Sharing the kinetic energy among the terms of the potential −0.25/r^(3/2) + r

In the continuum in three dimensions, H = −∇² + V(r) (ħ = 1, mass ½), with V(r) = −0.25/r^(3/2) + r. Bound the lowest level E for ℓ = 0, ℓ = 4 and ℓ = 6 by splitting H into two one-term problems. Errors, in brackets, are relative to the kinetic energy.

Bounds are rounded outwards (lower ones down, upper ones up), and the scaled levels ε are rounded down. Errors come from the printed numbers.

Give each term a share x of T = −∇². The lowest level of a sum is at least the sum of the lowest levels, which by scaling are 0.00390625ε/x³ for −0.25/r^(3/2) and x^(1/3) ε for r. Each ε is the level for coefficients of unit size. It depends on λ, where the centrifugal term is (λ² − ¼)/r². Validated node counts bound ε from below. The best shares make ⟨T⟩ equal in the pieces' own ground states. Next, λ²/r² can have its own shares y, so that a piece's kinetic part is proportional to x(−d²/dr² − 1/(4r²)) + yλ²/r², and its own λ is λ√(y/x). The best y make the pieces agree on ⟨1/r²⟩ too. Moments are uncertified, as is a piece's slack, which is its energy in the true state minus its lowest level. Errors are measured from the middle of the true level's interval.

For ℓ = 0, λ = 0.5, and the true level has 2.09550 < E < 2.09551, ⟨T⟩ ≈ 0.920 and ⟨1/r²⟩ ≈ 1.49. With ε = −0.29863 and 2.3381, equal shares give −0.0093 + 1.8558, or E ≥ 1.846 (27%), and ⟨T⟩ ≈ 0.0560 and 1.24. Shares 0.247 and 0.753 give −0.0774 + 2.1271, or E ≥ 2.049 (5.1%), with ⟨T⟩ ≈ 0.940 and 0.942, and ⟨1/r²⟩ ≈ 2.27 and 1.36. With both kinds of share:
term | x | y | own λ | ε | level | ⟨1/r²⟩ | share of slack
−0.25/r^(3/2) | 0.092 | 0.412 | 1.0581 | −0.013793 | −0.06919 | 1.53 | 86%
r | 0.908 | 0.588 | 0.40236 | 2.227 | 2.15650 | 1.53 | 14%
This sums to E ≥ 2.0873 (0.89%), so y removes 82% of the error. The radial function exp(−½(r/b)²) has ⟨H⟩ ≈ 1.5/b² − 0.345684/b^(3/2) + 1.12838b. At b = 1.29 that is 0.9014 − 0.2359 + 1.4556, so E ≤ 2.122 (2.9%). The radial function exp(−½(r/b)^1.5) has ⟨H⟩ ≈ 0.846324/b² − 0.25/b^(3/2) + 1.50458b. At b = 0.959 that is 0.92024 − 0.26620 + 1.44289, so E ≤ 2.0970 (0.16%).

For ℓ = 4, λ = 4.5, and the true level has 5.7575927 < E < 5.7575928, ⟨T⟩ ≈ 1.95 and ⟨1/r²⟩ ≈ 0.0808. With ε = −0.00000809249 and 5.79442, equal shares give −3×10⁻⁷ + 4.599, or E ≥ 4.59 (60%), and ⟨T⟩ ≈ 1.52×10⁻⁶ and 3.07. Shares 0.0148 and 0.9852 give −0.00975 + 5.76569, or E ≥ 5.7559 (0.087%), with ⟨T⟩ ≈ 1.98 and 1.95, and ⟨1/r²⟩ ≈ 0.0906 and 0.0807. With both kinds of share:
term | x | y | own λ | ε | level | ⟨1/r²⟩
−0.25/r^(3/2) | 0.0027 | 0.0164 | 11.091 | −0.0000000469761 | −0.0093228 | 0.0816
r | 0.9973 | 0.9836 | 4.4690 | 5.77209 | 5.7668904 | 0.0808
This sums to E ≥ 5.757567 (0.0013%), so y removes 98% of the error. The radial function r⁴ exp(−½(r/b)^1.7) has ⟨H⟩ ≈ 3.325681/b² − 0.0552739/b^(3/2) + 2.9440272b. At b = 1.31 that is 1.937930 − 0.036865 + 3.856676, so E ≤ 5.75775 (0.0081%).

For ℓ = 6, λ = 6.5, and the true level has 7.12992900 < E < 7.12992902, ⟨T⟩ ≈ 2.40 and ⟨1/r²⟩ ≈ 0.0501. With ε = −0.00000101928 and 7.1559, equal shares give −3×10⁻⁸ + 5.680, or E ≥ 5.67 (61%), and ⟨T⟩ ≈ 1.91×10⁻⁷ and 3.79. Shares 0.0084 and 0.9916 give −0.006718 + 7.135807, or E ≥ 7.12908 (0.035%), with ⟨T⟩ ≈ 2.40 and 2.40, and ⟨1/r²⟩ ≈ 0.0539 and 0.0501. With both kinds of share:
term | x | y | own λ | ε | level | ⟨1/r²⟩
−0.25/r^(3/2) | 0.0015 | 0.00903 | 15.948 | −0.00000000562131 | −0.00650615 | 0.0501
r | 0.9985 | 0.99097 | 6.4754 | 7.14 | 7.13642821 | 0.0501
This sums to E ≥ 7.1299220 (0.00029%), so y removes 99% of the error. The radial function r⁶ exp(−½(r/b)^1.7) has ⟨H⟩ ≈ 4.3059633/b² − 0.0404312/b^(3/2) + 3.5507672b. At b = 1.34 that is 2.3980638 − 0.0260651 + 4.7580280, so E ≤ 7.130027 (0.0041%).